The best shape of cluster for the spinless t–V model on a two-dimensional net with 8-rings and three sites per cell at n = 1/2

Spinless fermions move on an infinite two-dimensional lattice with sites A, B and C in each cell. Each cell's bonds, with the far end's cell offset in brackets, are of three types:
  α: A–B, C–A(0,1)
  β: B–C
  γ: A–A(1,1)
Coordination numbers are 4 for A, and 2 for B and C.

  H = Σ_bonds [−t T_ij + V q_i q_j],

with T_ij = c†_i c_j + h.c. and q_i = n_i − ½. Here t = 1 and V = 1. There are n = 1/2 fermions per site, or 3/2 per cell, and e is the ground-state energy per site.

Which of these clusters of eight sites gives the highest lower bound on e? Sites are named by position, so B10 is site B of cell (1,0).
  (a) A00 B00 C00 A11 A22 A33 A44 A55
  (b) A00 B00 A11 C21 A22 B22 C22 A33
  (c) A01 C10 A11 B11 C11 A12 B12 A23
  (d) A00 B00 A01 A11 B11 C11 A12 A23
  (e) A00 B00 A11 B11 C11 A12 A22 B22
  (f) A00 B00 C10 A11 B11 C11 A22 B22
  (g) B00 C00 A01 B01 C01 C11 A12 B12
  (h) B00 C00 A01 B01 B11 C11 A12 B12
  (i) A00 B00 C00 A01 A11 B11 C11 A12

Bounds are rounded outwards (lower ones down, upper ones up), and a tiny safety margin can shift even round values. Gaps come from the printed numbers.

Averaging a ground state over the lattice's symmetries keeps its energy and gives equivalent terms equal means. The equivalent sites are B ~ C. So if a cluster operator h has the same total coefficient, for each type of term, as one cell of H, then 3e = ⟨h⟩, which is at least the lowest level λ of h over all sectors of particle number. Particle–hole symmetry makes a chemical potential unnecessary. A cluster's means refer to the lowest state of h, or to a mixture if there are several. A cell has two α bonds, one β bond and one γ bond, so with the sites numbered as listed, equal weights are:
cluster | bonds | shape | weight of a bond (α, β, γ) | of a site (A, B)
(a) | α 12, β 23, γ 14 45 56 67 78 | path | 2, 1, 1/5 | 1/6, 1
(b) | α 12 45 56, β 67, γ 13 35 58 | tree | 2/3, 1, 1/3 | 1/4, 1/2
(c) | α 23 34 56 67, β 45, γ 16 68 | tree | 1/2, 1, 1/2 | 1/4, 1/2
(d) | α 12 45 67, β 56, γ 14 37 78 | tree | 2/3, 1, 1/3 | 1/5, 2/3
(e) | α 12 34 56 78, β 45, γ 13 37 | tree | 1/2, 1, 1/2 | 1/4, 1/2
(f) | α 12 34 45 78, β 56, γ 14 47 | tree | 1/2, 1, 1/2 | 1/3, 2/5
(g) | α 23 34 67 78, β 12 45, γ 37 | tree | 1/2, 1/2, 1 | 1/2, 1/3
(h) | α 23 34 67 78, β 12 56, γ 37 | tree | 1/2, 1/2, 1 | 1/2, 1/3
(i) | α 12 34 56 78, β 23 67, γ 15 48 | 8-ring | 1/2, 1/2, 1/2 | 1/4, 1/2

Upper bounds come from trial states. Uncorrelated sites, filled at random, have energy 0. A Hartree–Fock state in a doubled cell (densities that differ by up to 0.38 on equivalent sites) gives e ≤ −0.8121. Separate strips holding 15/16 of the bonds, in matrix-product states of bond dimension 120, give e ≤ −0.8007. A gap is the distance from a lower bound to −0.8121, relative to the energy 0.8121 gained over the uncorrelated sites.

N lists the particle numbers in one optimal mixture, with uncertified probabilities.
cluster | equal weights | optimized weights | gap | N | seconds
(a) | −1.1427 | −1.0863 | 34% | 3 (0.075), 4 (0.846), 5 (0.075), others (0.004) | 0.1
(b) | −1.0773 | −0.9356 | 15% | 2 (0.033), 3 (0.383), 4 (0.168), 5 (0.383), 6 (0.033) | 0.1
(c) | −1.0095 | −0.8921 | 9.9% | 2 (0.11), 3 (0.39), 5 (0.39), 6 (0.11) | 0.1
(d) | −1.0368 | −0.9794 | 21% | 3 (0.50), 5 (0.50) | 0.1
(e) | −1.0678 | −0.9792 | 21% | 2 (0.043), 4 (0.914), 6 (0.043) | <0.1
(f) | −1.1297 | −0.9351 | 15% | 2 (0.11), 4 (0.78), 6 (0.11) | <0.1
(g) | −0.9741 | −0.9656 | 19% | 3 (0.50), 5 (0.50) | <0.1
(h) | −1.0301 | −0.9903 | 22% | 4 | <0.1
(i) | −0.9644 | −0.9644 | 19% | 4 | <0.1

Cluster (c) is best after optimization, while with equal weights (i) is best. More bonds do not settle it: (i) has 8, against 7 in (c). Reweighting helps (f) most, by 0.1946.

The weights of (a) round to
  h = −2 T_12 − T_23 − 0.77 T_14 − 0.23 T_45 + 2 q_1 q_2 + q_2 q_3 + 0.74 q_1 q_4 + 0.26 q_4 q_5.
With 0, 1, 2, … fermions the lowest levels are about 1.00, −2.69, −3.259, −3.259, −3.259, −3.259, −3.259, −2.69, 1.00. The proved minimum gives e ≥ −3.2587/3 ≥ −1.0863.

The weights of (f) round to
  h = −0.02(T_12 + T_78)/2 − 0.67 T_34 − 1.31 T_45 − T_56 − (T_14 + T_47)/2 − 0.02(q_1 q_2 + q_7 q_8)/2 + 0.43 q_3 q_4 + 1.59 q_4 q_5 + q_5 q_6 + (q_1 q_4 + q_4 q_7)/2.
The levels are about 1.00, −2.08, −2.804, −2.804, −2.805, −2.804, −2.804, −2.08, 1.00. The proved minimum gives e ≥ −2.8053/3 = −0.9351.

For (c), h is the sum over rows of the coefficient times the average of the operators.
operators | equal share | mean at equal shares (uncertified) | optimized coefficient, rounded
T_ij on α bonds, total −2:
  T_23 | 1/4 | 0.96 | −0.02
  T_34 | 1/4 | 0.26 | −0.42
  T_56 | 1/4 | 0.22 | −0.91
  T_67 | 1/4 | 0.54 | −0.65
q_i q_j on α bonds, total 2:
  q_2 q_3 | 1/4 | −0.23 | −0.02
  q_3 q_4 | 1/4 | −0.04 | 0.58
  q_5 q_6 | 1/4 | −0.03 | 1.44
  q_6 q_7 | 1/4 | −0.12 | 0
The terms that leave no choice add −T_45 − (T_16 + T_68)/2 + q_4 q_5 + (q_1 q_6 + q_6 q_8)/2.
The levels are about 1.00, −1.61, −2.676, −2.676, −2.664, −2.676, −2.676, −1.61, 1.00. The proved minimum gives e ≥ −2.6762/3 ≥ −0.8921. Equal weights let ⟨T_23⟩ exceed ⟨T_56⟩ by 0.74, and the optimum brings both to about 0.49. Site 2 ends up nearly unused.

The gap 0.0800 of (c) splits among the terms of H by the difference of their uncertified means:
term | coefficient per site | mean in the bound | in the best trial state | part of the gap
T_ij on α bonds | −2/3 | 0.4933 | 0.4534 | 0.0266
T_ij on β bonds | −1/3 | 0.7638 | 0.7459 | 0.0060
T_ij on γ bonds | −1/3 | 0.4535 | 0.3819 | 0.0239
q_i q_j on α bonds | 2/3 | −0.1011 | −0.0821 | 0.0127
q_i q_j on β bonds | 1/3 | −0.1729 | −0.1653 | 0.0025
q_i q_j on γ bonds | 1/3 | −0.0972 | −0.0724 | 0.0083

Two shapes can share H, each adding its own λ. Pairing (c) with (a), (b), (d), (e), (f), (g), (h) or (i) gains nothing at this precision.

Result: −0.8921 ≤ e ≤ −0.8121, a gap of 9.9%. The lower bound comes from cluster (c), as worked above.

With V tripled, the optimized bounds become (a) −1.5146, (b) −1.3364, (c) −1.3020, (d) −1.3867, (e) −1.3819, (f) −1.3333, (g) −1.3666, (h) −1.3874 and (i) −1.3855, so the lead is unchanged.